The head of the 1 ← 0 band of ¹²³Sb³⁴S⁺

For the ¹Σ⁺ state of ¹²³Sb³⁴S⁺, let ρ = r/(2.172 Å) > 0 be the scaled bond length and z = 1 − 1/ρ. At rotational quantum number J, in cm⁻¹,

H_J = 0.1343(−d²/dρ² + J(J + 1)/ρ²) + V, V = 502100z² − 681000z³ − 1115000z⁴ + 306000z⁵ + 50000000z⁶.

The constant B = 0.1343 belongs to the reduced mass 26.613 u. V was fitted to CCSD(T)/def2-TZVPP energies from 1.95 to 2.44 Å (rms error 3 cm⁻¹ about its unrounded minimum) and made to keep a single well outside that range; the rounded numbers define H_J.

Its eigenvalues are E(v, J), v = 0, 1, …. The R branch has lines R(J) = E(1, J + 1) − E(0, J). Find a J at which they stop rising and turn back, and prove it. All claims are about this model, not about experiment.

Bounds, including derived ones, are rounded outwards (lower ones down, upper ones up). Widths come from the rounded bounds, not all of which are printed.

An uncertified grid solution has rotational constants B₀ = 0.1340538 and B₁ = 0.1335586. With m = J + 1 the lines are then near 515.70 + 0.2676124m − 0.0004952m², highest at J ≈ 269.2. The centrifugal term −4Dm³, with D = 0.1343²/502100 = 3.59×10⁻⁸, moves this to 243.3, and the grid's own lines peak at J = 231. A proof needs opposite signs for

R(231) − R(230) = E(1, 232) − E(1, 231) − E(0, 231) + E(0, 230),
R(232) − R(231) = E(1, 233) − E(1, 232) − E(0, 232) + E(0, 231).

Upper bounds alone decide neither. Sharp lower bounds up to v = 1 need a rough one on v = 2. Sturm's theorem gives V ≥ 385000(z + 0.0027)² − 13 on z < 1. This Kratzer potential has the exact levels 385000·1.0027²·(1 − g/n²) − 13, with g = 385000/0.1343 = 2866716.31 and n = v + ½ + √(g + (J + ½)²). Hence E(2, 230) ≥ 8140 (n = 1711.255851), E(2, 231) ≥ 8199.8 (n = 1711.391031), E(2, 232) ≥ 8259.9 (n = 1711.526786) and E(2, 233) ≥ 8320.3 (n = 1711.663116).

At J = 232, the 2 functions ρ^(1876.8 + k) exp(−1845ρ), k = 0, 1, have Ritz values θ = 7399.587, 7887.842, rounded up. The residuals (H − θᵢ)φᵢ of the Ritz vectors have the Gram matrix

G ≈ [56.23, −12.42; −12.42, 217.3].

The distances to 8259.9 are d = 860.3, 372.1. Lehmann's lower bounds are the eigenvalues of the matrix form of Temple's formula,

θᵢδᵢⱼ − Gᵢⱼ/√(dᵢdⱼ) ≈ [7399.521, 0.022; 0.022, 7887.257],

namely E(0, 232) ≥ 7399.520 and E(1, 232) ≥ 7887.257.

The table's first two rows take their upper bounds from ρ^1876.8 to ρ^1877.8, times exp(−1845ρ), and each later row adds one power at either end. Widths of enclosures are relative to 2B = 0.2686, the spacing of lines near the band's origin. Bounds that are not printed are kept to 7 decimals. Lehmann's times leave out optimizing the Kratzer potential and the exponents.

lower bounds | width of E(0, 232) | width of E(1, 232) | R(231) − R(230) | R(232) − R(231) | time
Kratzer | 9850% | 26400% | [−98, 98] | [−98, 98] | 200 ms
Lehmann, 2 functions | 25% | 218% | [−0.7, 0.7] | [−0.7, 0.7] | 20 ms
Lehmann, 4 functions | 0.063% | 215% | [−0.6, 0.6] | [−0.6, 0.6] | 20 ms
Lehmann, 6 functions | 0.0096% | 0.16% | [0.00086, 0.00177] | [−0.00050, 0.00038] | 30 ms
Lehmann, 8 functions | 3.7×10⁻⁵% | 0.0044% | [0.001296, 0.001319] | [−0.000078, −0.000052] | 30 ms
Lehmann, 10 functions | 3.7×10⁻⁵% | 3.7×10⁻⁵% | [0.0013081, 0.0013086] | [−0.0000642, −0.0000637] | 40 ms

Both signs are first decided with 8 functions. The last row gives

J | E(0, J) | E(1, J + 1) | R(J)
230 | [7279.0264361, 7279.0264362] | [7827.5529378, 7827.5529380] | [548.5265016, 548.5265019]
231 | [7339.1649333, 7339.1649334] | [7887.6927434, 7887.6927435] | [548.5278100, 548.5278102]
232 | [7399.5479680, 7399.5479681] | [7948.0757141, 7948.0757143] | [548.5277460, 548.5277463]

So the R branch of ¹²³Sb³⁴S⁺ turns back at J = 231, about 32.8 cm⁻¹ above the band's origin. The rigid estimate 269.2 is 38 lines too late, and the corrected one, 243.3, is 12 lines too late.

Gaps and ratios use the printed bounds unless stated. Intermediate decimals and uncertified values are each rounded from full precision.